Bounding H² instead of H: an Ising–XXZ model on a triangle

Each site has a spin ½ with Pauli matrices X, Y, Z, and a string is a product of these. Enclose the lowest eigenvalue E₀ of
  (a) H = 3Z₁Z₂ + 3Z₁Z₃ + 3Z₂Z₃ + 2X₁X₂ + 2Y₁Y₂
  (b) H = −Z₁Z₂ − Z₁Z₃ − Z₂Z₃ + 2X₁X₃ + 2Y₁Y₃
  (c) H = Z₁Z₂ + Z₁Z₃ + Z₂Z₃ + 2X₁X₂ + 2Y₁Y₂
  (d) H = −Z₁Z₂ − Z₁Z₃ − Z₂Z₃ + X₁X₃ + Y₁Y₃

Bounds are rounded outwards (lower ones down, upper ones up).

(a) A sum Σ aP of mutually anticommuting strings squares to Σ a², so it is at least −√(Σ a²). Splitting the terms into such groups,
  2X₁X₂ + 3Z₁Z₃ ≥ −√(4 + 9) = −√13
  2Y₁Y₂ + 3Z₂Z₃ ≥ −√(4 + 9) = −√13
  3Z₁Z₂ ≥ −3
and E₀ ≥ −3 − 2√13 ≥ −10.2112.

In H², only commuting pairs leave cross terms:
  2(3Z₁Z₂)(3Z₁Z₃) = 18Z₂Z₃
  2(3Z₁Z₂)(3Z₂Z₃) = 18Z₁Z₃
  2(3Z₁Z₂)(2X₁X₂) = −12Y₁Y₂
  2(3Z₁Z₂)(2Y₁Y₂) = −12X₁X₂
  2(3Z₁Z₃)(3Z₂Z₃) = 18Z₁Z₂
  2(2X₁X₂)(2Y₁Y₂) = −8Z₁Z₂
So H² = 35 + 18Z₂Z₃ + 18Z₁Z₃ − 12Y₁Y₂ − 12X₁X₂ + 10Z₁Z₂. Shifting H cancels Z₂Z₃ and Z₁Z₃: (H − 3)² = 44 − 24Y₁Y₂ − 24X₁X₂ − 8Z₁Z₂.

Grouping again,
  −24X₁X₂ − 8Z₁Z₂ − 24Y₁Y₂ ≤ 56 (term by term)
Thus (H − 3)² ≤ 100 and E₀ ≥ −7.

For an upper bound, take the state (unnormalized, with Z = 1 on ↑):
  |↑↓↓⟩ − |↓↑↓⟩ on sites 1, 2 and 3, with ⟨X₁X₂⟩ = ⟨Y₁Y₂⟩ = ⟨Z₁Z₂⟩ = −1, ⟨Z₁Z₃⟩ = ⟨Z₂Z₃⟩ = 0
This gives ⟨H⟩ = 3·(−1) + 2·(−1) + 2·(−1) = −7. The bounds meet, so E₀ = −7.

(b) Grouping the terms,
  −Z₁Z₂ + 2X₁X₃ ≥ −√(1 + 4) = −√5
  −Z₂Z₃ + 2Y₁Y₃ ≥ −√(1 + 4) = −√5
  −Z₁Z₃ ≥ −1
and E₀ ≥ −1 − 2√5 ≥ −5.4722.

The cross terms are
  2(−Z₁Z₂)(−Z₁Z₃) = 2Z₂Z₃
  2(−Z₁Z₂)(−Z₂Z₃) = 2Z₁Z₃
  2(−Z₁Z₃)(−Z₂Z₃) = 2Z₁Z₂
  2(−Z₁Z₃)(2X₁X₃) = 4Y₁Y₃
  2(−Z₁Z₃)(2Y₁Y₃) = 4X₁X₃
  2(2X₁X₃)(2Y₁Y₃) = −8Z₁Z₃
So H² = 11 + 2Z₂Z₃ − 6Z₁Z₃ + 2Z₁Z₂ + 4Y₁Y₃ + 4X₁X₃. Shifting H cancels Z₁Z₃: (H − 3)² = 20 + 8Z₂Z₃ + 8Z₁Z₂ − 8Y₁Y₃ − 8X₁X₃.

Grouping again,
  8Z₁Z₂ − 8X₁X₃ ≤ √(64 + 64) = 8√2
  8Z₂Z₃ − 8Y₁Y₃ ≤ √(64 + 64) = 8√2
Thus (H − 3)² ≤ 20 + 16√2 and E₀ ≥ −3.529.

Squaring once more helps. B = (H − 3)² − 20 has B² = 256,
so B ≤ 16 and E₀ ≥ −3.

For an upper bound, take the state:
  |↑↑↑⟩ on sites 1, 2 and 3, with ⟨X₁X₃⟩ = ⟨Y₁Y₃⟩ = 0, ⟨Z₁Z₂⟩ = ⟨Z₁Z₃⟩ = ⟨Z₂Z₃⟩ = 1
This gives ⟨H⟩ = −1 − 1 − 1 = −3. The bounds meet, so E₀ = −3.

(c) Grouping the terms,
  2X₁X₂ + Z₁Z₃ ≥ −√(4 + 1) = −√5
  2Y₁Y₂ + Z₂Z₃ ≥ −√(4 + 1) = −√5
  Z₁Z₂ ≥ −1
and E₀ ≥ −1 − 2√5 ≥ −5.4722.

The cross terms are
  2(Z₁Z₂)(Z₁Z₃) = 2Z₂Z₃
  2(Z₁Z₂)(Z₂Z₃) = 2Z₁Z₃
  2(Z₁Z₂)(2X₁X₂) = −4Y₁Y₂
  2(Z₁Z₂)(2Y₁Y₂) = −4X₁X₂
  2(Z₁Z₃)(Z₂Z₃) = 2Z₁Z₂
  2(2X₁X₂)(2Y₁Y₂) = −8Z₁Z₂
So H² = 11 + 2Z₂Z₃ + 2Z₁Z₃ − 4Y₁Y₂ − 4X₁X₂ − 6Z₁Z₂. Shifting H cancels Z₂Z₃ and Z₁Z₃: (H − 1)² = 12 − 8Y₁Y₂ − 8X₁X₂ − 8Z₁Z₂.

Grouping again,
  −8X₁X₂ − 8Z₁Z₂ − 8Y₁Y₂ ≤ 24 (term by term)
Thus (H − 1)² ≤ 36 and E₀ ≥ −5.

For an upper bound, take the uniform mixture with X₁X₂ = Y₁Y₂ = −1. Only products of the fixed strings have nonzero means, so ⟨Z₁Z₂⟩ = −1, ⟨Z₁Z₃⟩ = ⟨Z₂Z₃⟩ = 0. This gives ⟨H⟩ = −1 + 2·(−1) + 2·(−1) = −5. The bounds meet, so E₀ = −5.

(d) Grouping the terms,
  −Z₁Z₂ + X₁X₃ ≥ −√(1 + 1) = −√2
  −Z₂Z₃ + Y₁Y₃ ≥ −√(1 + 1) = −√2
  −Z₁Z₃ ≥ −1
and E₀ ≥ −1 − 2√2 ≥ −3.8285.

The cross terms are
  2(−Z₁Z₂)(−Z₁Z₃) = 2Z₂Z₃
  2(−Z₁Z₂)(−Z₂Z₃) = 2Z₁Z₃
  2(−Z₁Z₃)(−Z₂Z₃) = 2Z₁Z₂
  2(−Z₁Z₃)(X₁X₃) = 2Y₁Y₃
  2(−Z₁Z₃)(Y₁Y₃) = 2X₁X₃
  2(X₁X₃)(Y₁Y₃) = −2Z₁Z₃
So H² = 5 + 2Z₂Z₃ + 2Z₁Z₂ + 2Y₁Y₃ + 2X₁X₃. Shifting H cancels Y₁Y₃ and X₁X₃: (H − 1)² = 6 + 4Z₂Z₃ + 2Z₁Z₃ + 4Z₁Z₂.

Grouping again,
  4Z₁Z₂ + 2Z₁Z₃ + 4Z₂Z₃ ≤ 10 (term by term)
Thus (H − 1)² ≤ 16 and E₀ ≥ −3.

For an upper bound, take the state:
  |↑↑↑⟩ on sites 1, 2 and 3, with ⟨X₁X₃⟩ = ⟨Y₁Y₃⟩ = 0, ⟨Z₁Z₂⟩ = ⟨Z₁Z₃⟩ = ⟨Z₂Z₃⟩ = 1
This gives ⟨H⟩ = −1 − 1 − 1 = −3. The bounds meet, so E₀ = −3.